Local energies for the transverse-field Ising model on a triangle with three tails

The bonds ⟨ij⟩ are 1–2, 1–3, 1–4, 2–3, 2–5, 3–6. With Pauli matrices, H = Σ J ZᵢZⱼ − Σ h Xᵢ. Enclose the lowest eigenvalue E₀ for
  (a) J = −1; h = 4
  (b) J = 1 on 1–2, 1–3, 2–3 and 2 elsewhere; h = 1 on sites 1, 2, 3 and 2 elsewhere

Bounds are rounded outwards (lower ones down, upper ones up). Percentages come from the rounded numbers as printed.

(a) No off-diagonal element is positive, so by Perron–Frobenius some ground state is nonnegative and has every symmetry. Up to the site permutations (1 2 3)(4 5 6) and (1 2)(4 5), and flipping all spins, the amplitudes (with their weights) are ψ₁ on ↑↑↑↑↑↑ (2), ψ₂ on ↓↑↑↑↑↑ (6), ψ₃ on ↑↑↑↓↑↑ (6), ψ₄ on ↓↓↑↑↑↑ (6), ψ₅ on ↓↑↑↓↑↑ (6), ψ₆ on ↓↑↑↑↓↑ (12), ψ₇ on ↑↑↑↓↓↑ (6), ψ₈ on ↓↓↓↑↑↑ (2), ψ₉ on ↓↓↑↓↑↑ (12), ψ₁₀ on ↓↓↑↑↑↓ (6). The weight w counts the configurations that share an amplitude. H is symmetric for the squared norm Σ wψ², and ⟨H⟩ = Σ wψ(Hψ)/Σ wψ². On the amplitudes, H acts as
  (Hψ)₁ = −6ψ₁ − 12ψ₂ − 12ψ₃
  (Hψ)₂ = −4ψ₁ − 8ψ₄ − 4ψ₅ − 8ψ₆
  (Hψ)₃ = −4ψ₁ − 4ψ₃ − 4ψ₅ − 8ψ₆ − 8ψ₇
  (Hψ)₄ = −8ψ₂ + 2ψ₄ − 4ψ₈ − 8ψ₉ − 4ψ₁₀
  (Hψ)₅ = −4ψ₂ − 4ψ₃ − 2ψ₅ − 16ψ₉
  (Hψ)₆ = −4ψ₂ − 4ψ₃ + 2ψ₆ − 8ψ₉ − 8ψ₁₀
  (Hψ)₇ = −8ψ₃ − 2ψ₇ − 4ψ₈ − 8ψ₉ − 4ψ₁₀
  (Hψ)₈ = −12ψ₄ − 12ψ₇
  (Hψ)₉ = −4ψ₄ − 8ψ₅ − 8ψ₆ − 4ψ₇
  (Hψ)₁₀ = −4ψ₄ − 16ψ₆ − 4ψ₇ + 4ψ₁₀
The row sums are −30, −24, −28, −22, −26, −22, −26, −24, −24, −20, so E₀ ≥ −30 (Gershgorin).

For any positive ψ, the lowest level is a weighted average of the entry-by-entry ratios Hψ/ψ, as the overlap of ψ with that nonnegative ground state shows. So the least ratio is a lower bound (Barta), while ⟨H⟩ is an upper bound. ψ = (4, 3, 4, 3, 4, 3, 4, 4, 4, 3) gives Hψ = (−108, −80, −104, −78, −100, −78, −100, −84, −84, −64), with ratios of about −27, −26.67, −26, −26, −25, −26, −25, −21, −21, −21.33. The least gives E₀ ≥ −27, and ⟨H⟩ = (−864 − 1440 − 2496 − 1404 − 2400 − 2808 − 2400 − 672 − 4032 − 1152)/(32 + 54 + 96 + 54 + 96 + 108 + 96 + 32 + 192 + 54) = −894/37 ≤ −24.1621.

ψ = (15, 10, 13, 9, 11, 9, 12, 11, 10, 8) gives Hψ = (−366, −248, −324, −218, −274, −218, −284, −252, −244, −196), with ratios of about −24.4, −24.8, −24.92, −24.22, −24.91, −24.22, −23.67, −22.91, −24.4, −24.5. The least gives E₀ ≥ −324/13 ≥ −24.9231, and ⟨H⟩ = (−10980 − 14880 − 25272 − 11772 − 18084 − 23544 − 20448 − 5544 − 29280 − 9408)/(450 + 600 + 1014 + 486 + 726 + 972 + 864 + 242 + 1200 + 384) ≤ −24.3891.

Hence −24.9231 ≤ E₀ ≤ −24.3891, a gap of 2.9% of the trial energy's depth below the best unsymmetrized configuration (at −6). Numerically (uncertified) E₀ ≈ −24.4017, so the lower bound has 98% of the slack.

(b) Now
  (Hψ)₁ = 9ψ₁ − 3ψ₂ − 6ψ₃
  (Hψ)₂ = −ψ₁ + ψ₂ − 2ψ₄ − 2ψ₅ − 4ψ₆
  (Hψ)₃ = −2ψ₁ + 5ψ₃ − ψ₅ − 2ψ₆ − 4ψ₇
  (Hψ)₄ = −2ψ₂ − 3ψ₄ − ψ₈ − 4ψ₉ − 2ψ₁₀
  (Hψ)₅ = −2ψ₂ − ψ₃ + 5ψ₅ − 6ψ₉
  (Hψ)₆ = −2ψ₂ − ψ₃ − 3ψ₆ − 3ψ₉ − 3ψ₁₀
  (Hψ)₇ = −4ψ₃ + ψ₇ − 2ψ₈ − 2ψ₉ − ψ₁₀
  (Hψ)₈ = −3ψ₄ − 6ψ₇ − 3ψ₈
  (Hψ)₉ = −2ψ₄ − 3ψ₅ − 3ψ₆ − ψ₇ + ψ₉
  (Hψ)₁₀ = −2ψ₄ − 6ψ₆ − ψ₇ − 7ψ₁₀
The row sums are 0, −8, −4, −12, −4, −12, −8, −12, −8, −16, so E₀ ≥ −16.

ψ = (1, 2, 1, 3, 1, 3, 2, 3, 2, 5) gives Hψ = (−3, −19, −12, −34, −12, −35, −17, −30, −18, −61), with ratios of about −3, −9.5, −12, −11.33, −12, −11.67, −8.5, −10, −9, −12.2. The least gives E₀ ≥ −61/5 = −12.2, and ⟨H⟩ = (−6 − 228 − 72 − 612 − 72 − 1260 − 204 − 180 − 432 − 1830)/(2 + 24 + 6 + 54 + 6 + 108 + 24 + 18 + 48 + 150) = −612/55 ≤ −11.1272.

ψ = (3, 6, 4, 10, 4, 11, 5, 7, 6, 20) gives Hψ = (−15, −69, −32, −113, −32, −127, −57, −81, −64, −231), with ratios of about −5, −11.5, −8, −11.3, −8, −11.55, −11.4, −11.57, −10.67, −11.55. The least gives E₀ ≥ −81/7 ≥ −11.5715, and ⟨H⟩ = (−90 − 2484 − 768 − 6780 − 768 − 16764 − 1710 − 1134 − 4608 − 27720)/(18 + 216 + 96 + 600 + 96 + 1452 + 150 + 98 + 432 + 2400) ≤ −11.3037.

Hence −11.5715 ≤ E₀ ≤ −11.3037, a gap of 6.2% of the trial energy's depth below the best unsymmetrized configuration (at −7). Numerically E₀ ≈ −11.3558, so the lower bound has 81% of the slack.